Ground-state energy of soft matter in the plane with the flat-topped repulsion exp(−(r/1.65)⁸)

Identical classical particles lie in the plane at mean density 1, with the pair energy v(r) = exp(−(r/1.65)⁸). They may coincide. Bound e₀, the infimum of the energy per particle e over all periodic configurations, with any cell and any number of particles in it.

Bounds are rounded outwards (lower ones down, upper ones up). Unless stated otherwise, gaps come from the printed bounds, and shares of the gap are rounded so that they add up.

Poisson summation gives, for any smooth and rapidly falling radial h,
e = [ĥ(0) − h(0)]/2 + ½ Σ n (v − h)(r) + ½ Σ m ĥ(k),
where n is the mean number of partners at distance r, m ≥ 0 is the Bragg intensity at |k| > 0 (1 for each reciprocal vector of a lattice), and transforms use exp(−2πik·x). The first term is Cohn and Kumar's bound if h ≤ v and ĥ ≥ 0. Numerically v̂(0) = 7.752, and v̂ dips to −0.80 at k = 0.51, so h = v isn't allowed. The triangular crystal has its first Bragg shell at 1.075, and putting that at the dip would take (1.075/0.51)² = 4.4 particles per site.

The best trial crystal from a wider scan, and four of its rivals, with each pair on a site costing v(0) = 1. Both v and e use the unrounded r, and e covers all shells, with the tail bounded.
crystal | per site | first three r (n) on other sites | v(r) | e, at most
triangular | 4 | 2.149 (24), 3.722 (24), 4.298 (24) | 0.000252, <10⁻¹², <10⁻¹² | 1.5031
square | 4 | 2 (16), 2.828 (16), 4 (16) | 0.00947, <10⁻¹², <10⁻¹² | 1.576
triangular | 3 | 1.861 (18), 3.224 (18), 3.722 (18) | 0.0727, <10⁻¹², <10⁻¹² | 1.655
triangular | 5 | 2.403 (30), 4.162 (30), 4.806 (30) | 1.6×10⁻⁹, <10⁻¹², <10⁻¹² | 2.001
square | 5 | 2.236 (20), 3.162 (20), 4.472 (20) | 1.15×10⁻⁵, <10⁻¹², <10⁻¹² | 2.001
Thick alternating slabs of two crystals do better: triangular with 4 per site (volume 0.88 per particle, e ≤ 1.58349) and triangular with 3 per site (volume 1.13 per particle, e ≤ 1.12538). The lever rule gives them 13/25 and 12/25 of the particles, so e₀ ≤ 1.3636.

A certificate of degree 3. With x = 0.3πr² and y = πk²/0.3, the transform takes x, x², x³ times e⁻ˣ to 1 − y, 2 − 4y + y², 6 − 18y + 9y² − y³ times 0.3^(−1) e⁻ʸ. So
h = (0.9997 + 0.09115x + 0.2349x² − 0.07976x³) e⁻ˣ has
ĥ = 0.3^(−1) (1.08209 + 0.40493y − 0.48294y² + 0.07976y³) e⁻ʸ.
Interval arithmetic proves h ≤ v and ĥ ≥ 0. It's nearly tight at r = 0 (v = 1.000, h = 0.9997), r = 2 (v = 0.009468, h = 0.009414) and k = 0.59 (ĥ = 0.00037). With ĥ(0) = 3.6070 it gives e₀ ≥ 1.303.

Higher degrees, verified in the same way, with the best of five widths. Gaps are relative to the upper bound. The shells (uncertified) are the first with a weight over 0.001 in the relaxed optimum, the cheapest n, m ≥ 0 that obey Poisson's formula to that degree. No configuration need have them.
degree | x/πr² | r (n) | k (m) | lower bound | gap | seconds (for that width)
3 | 0.3 | 0 (2.42), 2.004 (21.4) | 0.585 (6.26) | 1.3050 | 4.3% | 0.06
7 | 0.3 | 0 (2.46), 2.001 (20.9), 3.574 (32.5) | 0.578 (6.03), 1.033 (9.36) | 1.3277 | 2.6% | 0.1
15 | 0.3 | 0 (2.46), 2 (20.8), 3.467 (21.1) | 0.577 (6), 1.001 (6.08) | 1.3303 | 2.4% | 0.1
27 | 0.4 | 0 (2.46), 2 (20.8), 3.464 (20.8) | 0.577 (6), 1 (6) | 1.3304 | 2.4% | 0.2
Degree 41 gave no better verified bound. So 1.3304 ≤ e₀ ≤ 1.3636.

The gap, from unrounded values, shell by shell in the best trial state (within a slab, m is multiplied by its density):
crystal, per site | shell | n or m | share of gap
triangular, 4 | r = 0 | 3 | under 0.1%
triangular, 4 | r = 2.016 | 24 | 4.5%
triangular, 4 | k = 0.573 | 6.82 | 0.8%
triangular, 4 | k = 0.992 | 6.82 | under 0.1%
triangular, 3 | r = 0 | 2 | under 0.1%
triangular, 3 | r = 1.978 | 18 | 6.9%
triangular, 3 | k = 0.584 | 5.31 | 0.9%
triangular, 3 | k = 1.011 | 5.31 | 0.1%
The density difference between the slabs, which is intensity near k = 0, supplies 86.6%. Farther shells supply 0.2%.

The last h also proves e₀ ≥ 1.8304ρ − 0.5 at every density ρ. If no two particles are closer than r₀, h ≤ v is only needed beyond it, and degree 41 gives e ≥ 1.3328 for r₀ = 0.05, e ≥ 1.3404 for r₀ = 0.1 and e ≥ 1.4430 for r₀ = 0.2. So no configuration that keeps all particles 0.2 apart can reach e₀.